The monomer–dimer gas on the diamond lattice with two types of bond

The infinite diamond lattice has sites A and B in each cell (r₁,r₂,r₃). With a bare letter meaning cell 0, the bonds of type 1 are the translates of A–B and A–B(−1,0,0); those of type 2 are the translates of A–B(0,−1,0) and A–B(0,0,−1). Dimers cover bonds, no two sharing a site, with activity 2z on type 1 and z on type 2, where z = 1. Bound the pressure p = lim (ln Z)/N per site.

Bounds are rounded outwards (lower ones down, upper ones up). Gaps and percentages come from the printed numbers.

By Heilmann–Lieb the matching polynomial's roots are real, with squares x ≤ 4×5 = 20, as a path continues along bonds of total weight at most 5. So p is the mean of g(x) = ½ ln(1 + x), whose derivatives alternate in sign. By Godsil, ⟨xᵏ⟩ counts closed walks of length 2k on the tree of self-avoiding paths, each outward step weighted by its activity over z.

From any site, the paths of 1, 2, … steps weigh 6, 26, 114, 498, 2178, and the closed walks of 2, 4, … steps 6, 6² + 2×2×4 + 2×5 = 62, 6³ + 2×6×26 + 2×2×4² + 2×5² + 114 = 756, then 10022 and 139836.
With four rings of 6 bonds per cell, of total weight 40, the mean first departs from that on the tree of all non-reversing paths at k = 6: 2020316 − 12×40/2 = 2020076.

For k = 0, 1, …, the moments mₖ = ⟨xᵏ⟩ begin 1, 6, 62, 756, 10022, 139836, 2020076, 29924712. The means of (20 − x)xᵏ begin 14, 58, 484, 5098, 60604, 776644.

A Gauss, Radau or Lobatto rule replaces the spectrum by a few weighted nodes with the same moments up to order K, fixing none, one or both ends of x's range as nodes. The others are the roots of a polynomial that is orthogonal under the weight which vanishes at those ends. The rule integrates a Hermite interpolant of g, whose remainder has one sign, so rules with a node at 0 give lower bounds and the others upper bounds.
K = 1: Lobatto gives (7/10) g(0) + (3/10) g(20), so p ≥ 0.456.
   Gauss gives g(6), so p ≤ 0.973.
K = 2: Radau gives (13/31) g(0) + (18/31) g(31/3), so p ≥ 0.704.
   Radau gives (98/111) g(29/7) + (13/111) g(20) ≈ 0.7229 + 0.1783, so p ≤ 0.902.
K = 3: Lobatto gives (853/2420) g(0) + 0.5963 g(242/29) + (173/3380) g(20) ≈ 0 + 0.666 + 0.078, so p ≥ 0.744.
   Gauss, from the roots of 13x² − 192x + 346, gives 0.6310 g((96 − √4718)/13) + 0.36897 g((96 + √4718)/13) ≈ 0.3571 + 0.4824, so p ≤ 0.840.
K = 4: Radau, from the roots of 173x² − 3315x + 12457, gives 0.26435 g(0) + 0.48564 g(5.133) + 0.25001 g(14.03) ≈ 0 + 0.440 + 0.339, so p ≥ 0.779.
   Radau, from the roots of 853x² − 10825x + 15357, gives 0.5589 g(1.627) + 0.4176 g(11.06) + 0.02351 g(20) ≈ 0.270 + 0.520 + 0.036, so p ≤ 0.826.
K = 5: Lobatto, from the roots of 5119x² − 87300x + 278561, gives 0.2359 g(0) + 0.4517 g(4.250) + 0.30134 g(12.804) + 0.01109 g(20) ≈ 0 + 0.3745 + 0.3955 + 0.0169, so p ≥ 0.786.
   Gauss, from the roots of 3293x³ − 77610x² + 451417x − 386190, gives 0.4431 g(1.030) + 0.3795 g(7.647) + 0.1774 g(14.89) ≈ 0.1569 + 0.4093 + 0.2453, so p ≤ 0.812.
K = 6: Radau, from the roots of 9195x³ − 256211x² + 2017410x − 3922699, gives 0.1917 g(0) + 0.3740 g(2.904) + 0.3023 g(9.509) + 0.1320 g(15.45) ≈ 0 + 0.2547 + 0.3555 + 0.1848, so p ≥ 0.795.
   Radau, from the roots of 657025x³ − 14121503x² + 72765550x − 52507707, gives 0.4051 g(0.8591) + 0.36804 g(6.6540) + 0.2217 g(13.98) + 0.005209 g(20) ≈ 0.126 + 0.375 + 0.300 + 0.008, so p ≤ 0.809.

Gaps are relative to the last row's midpoint, p ≈ 0.801, and some odd K are skipped.
K | p ≥ | p ≤ | gap/p
6 | 0.795 | 0.809 | 1.7%
7 | 0.7970 | 0.8042 | 0.90%
8 | 0.7992 | 0.8032 | 0.50%
10 | 0.8004 | 0.8017 | 0.16%
12 | 0.80081 | 0.80123 | 0.052%
14 | 0.80094 | 0.80108 | 0.017%
These rules and 14 exact moments took 0.6 s. The Mayer series begins 3 − 31/2 + 126 − 5011/4 ≈ −1139, with growing terms. At K = 8, knowing only x ≤ 40 gives p ≤ 0.8037, and having no ceiling p ≤ 0.8042, which multiply the gap by 1.1 and 1.3.

The covered share of the sites is ρ = ⟨zx/(1 + zx)⟩. Its derivatives in x alternate too, and the rules without the top node are Padé approximants. These are the first few.
ρ ≤ 6z/(1 + 6z) ≤ 0.8572
ρ ≥ 18z/(3 + 31z) ≥ 0.5294
ρ ≤ (78z + 346z²)/(13 + 192z + 346z²) ≤ 0.7696
ρ ≥ (1038z + 9164z²)/(173 + 3315z + 12457z²) ≥ 0.6398
ρ ≤ (19758z + 261494z² + 386190z³)/(3293 + 77610z + 451417z² + 386190z³) ≤ 0.7267
K = 14 gives 0.69599 ≤ ρ ≤ 0.69697. The Bethe approximation, which ignores rings, gives p ≈ 0.80083, and that lies 0.014% of p below the lower bound.